The number of promoted electrons in H₂SiOH⁺ from energy bounds alone

H₂SiOH⁺ has a symmetric H₂Si–O unit in the yz plane, with z pointing from Si to O, and H′ turned about z by τ from the +y side. It has Si–H = 1.47 Å, Si–O = 1.59 Å, O–H′ = 0.97 Å, ∠HSiO = 117°, ∠SiOH′ = 131° and τ = 0°. Ĥ is the Coulomb Hamiltonian of 8 electrons (16 more are frozen) in 8 orbitals: 8a′² 9a′² 2a″² 10a′² of Hartree–Fock (RHF) in cc-pVDZ, and the lowest 4 of the 5 virtual combinations closest to the STO-3G space. Its rounded integrals define a finite-basis problem, not the continuum one. Energies are in mEh, with totals counted from E(RHF) = −365.277 Eh. The Fock levels are 8a′ −899 (36% on Si), 9a′ −826 (51% on O), 2a″ −788 (90% on O), 10a′ −746 (49% on H), 3a″ −108 (90% on Si), 11a′ 53, 12a′ 190 (53% on Si) and 13a′ 294 (56% on Si). Percentages are uncertified weights of orbitals on sets of like atoms and, below, of vectors in excitations i → a of the RHF determinant (only the largest are listed).

ψ is the lowest of 924 ¹A′ states (in Cs), and A is the number of promoted electrons, the total occupation of the orbitals that RHF leaves empty. Operators are projected on these states. Enclose ⟨A⟩ in ψ from the concavity of the lowest energy of Ĥ + λA, using a sharp floor under the second level and these trial states, found anew at each λ in fixed orbitals: configuration interaction with at most a given number of unpaired electrons, the seniority. Bounds are rounded outwards. Widths are taken from the printed bounds; other table entries, intermediate steps and diagnostics use unrounded values.

As exceptions, the worked example's bounds on ⟨A⟩, its δ, each λ* and ratios quoted in the text come from the printed numbers. The Ritz bound U is rounded up, and Temple's L down.

The RHF value is 0. A's spectrum lies between A₋ = 0 and A₊ = 8. With ψ as a trial state, the lowest ¹A′ level of Ĥ + λA obeys E₀(λ) ≤ E₀(0) + λ⟨A⟩. So ⟨A⟩ is enclosed by a Ritz bound U ≥ E₀(0) and Temple's L = E − σ²/(β − E) ≤ E₀(±λ), where E and σ are a trial state's mean energy and spread. β is the second level (at λ = 0, 83% 2a″ → 3a″) rounded down, and is proved by an untimed Cholesky factorization after lifting the lowest state. λ is in mEh.

Seniority 4 (750 functions) has U = −34.075. At λ = 100, L = −29.0718 − 15.962²/(440 + 29.0718) ≈ −29.615, so ⟨A⟩ ≥ (−29.615 + 34.075)/100 ≈ 0.044. At λ = −50, L = −37.3697 − 21.115²/(274 + 37.3697) ≈ −38.802, so ⟨A⟩ ≤ (−34.075 + 38.802)/50 ≈ 0.095.
λ | E | σ | β | L | ⟨A⟩
−200 | −54.173 | 35.0 | 101 | −62.067 | ≤ 0.140
−100 | −41.478 | 24.0 | 217 | −43.707 | ≤ 0.097
−50 | −37.370 | 21.1 | 274 | −38.802 | ≤ 0.095
−20 | −35.313 | 19.8 | 308 | −36.452 | ≤ 0.119
0 | −34.076 | 19.0 | 330 | −35.066 | –
20 | −32.930 | 18.3 | 352 | −33.797 | ≥ 0.013
50 | −31.360 | 17.3 | 385 | −32.080 | ≥ 0.039
100 | −29.072 | 16.0 | 440 | −29.615 | ≥ 0.044
200 | −25.414 | 13.9 | 548 | −25.751 | ≥ 0.041
500 | −18.553 | 10.2 | 864 | −18.671 | ≥ 0.030

Summed over excited states, the uncertified curvature −E₀″(0) is χ = 2×0.0891²/365 (83% 2a″ → 3a″) + 2×0.0630²/618 (38% 8a′ → 11a′) + 2×0.0844²/969 (24% 8a′ 2a″ → 3a″ 11a′) + 2×0.0962²/1203 (8.7% 8a′² → 11a′²) + … ≈ 0.000236. If the uncertainty δ = U − L(0) = 0.991 and χ stayed constant, ±λ would give a width of 2δ/λ + χλ, which is least, 0.043, at λ* = √(1.982/0.000236) ≈ 92. Of the actual 0.051, rounding aside, about 57% comes from the errors of L, 33% from curvature and the rest from the error of U.

For each trial space, trying round λ in a range set by λ*, the excitation gap and A's spread, and with the width in units of 0.0604, the distance from RHF's 0 to the uncertified true 0.0604:
trial | dimension | ms each | δ | λ* | best λ tried | lower | upper | width
RHF | 1 | <0.1 | 130 | 1000 | 2000, −100 | A₋ | 2.0 | 33
seniority 0 | 70 | 1 | 83 | 840 | 2000, −100 | A₋ | 1.3 | 22
seniority 2 | 390 | 7 | 64 | 740 | 2000, −100 | 0.0 | 1.1 | 18
seniority 4 | 750 | 35 | 0.99 | 92 | 100, −50 | 0.044 | 0.095 | 0.84
seniority 6 | 910 | 61 | 0.14 | 34 | 50, −20 | 0.053 | 0.071 | 0.30

From seniority 4 to seniority 6, δ shrinks 7.1-fold and the width 2.8-fold. Every other configuration has A ≥ 1, so the RHF determinant has a weight of at least 0.929 in ψ. The largest changes of occupation from RHF are 9a′ −0.014, 2a″ −0.015, 10a′ −0.020, 3a″ +0.016 and 11a′ +0.024 (uncertified).

Varying Si–O, with new orbitals but λ kept near its best value above, seniority 6 gives:
Si–O | RHF value | β − U | δ | λ | lower | upper
1.40 Å | 0 | 459 | 0.046 | ±20 | 0.0498 | 0.0582
1.59 Å | 0 | 364 | 0.14 | 50, −20 | 0.053 | 0.071
1.90 Å | 0 | 236 | 0.21 | 50, −20 | 0.073 | 0.105
2.10 Å | 0 | 173 | 0.19 | ±20 | 0.114 | 0.154
2.50 Å | 0 | 106 | 0.11 | ±20 | 0.276 | 0.338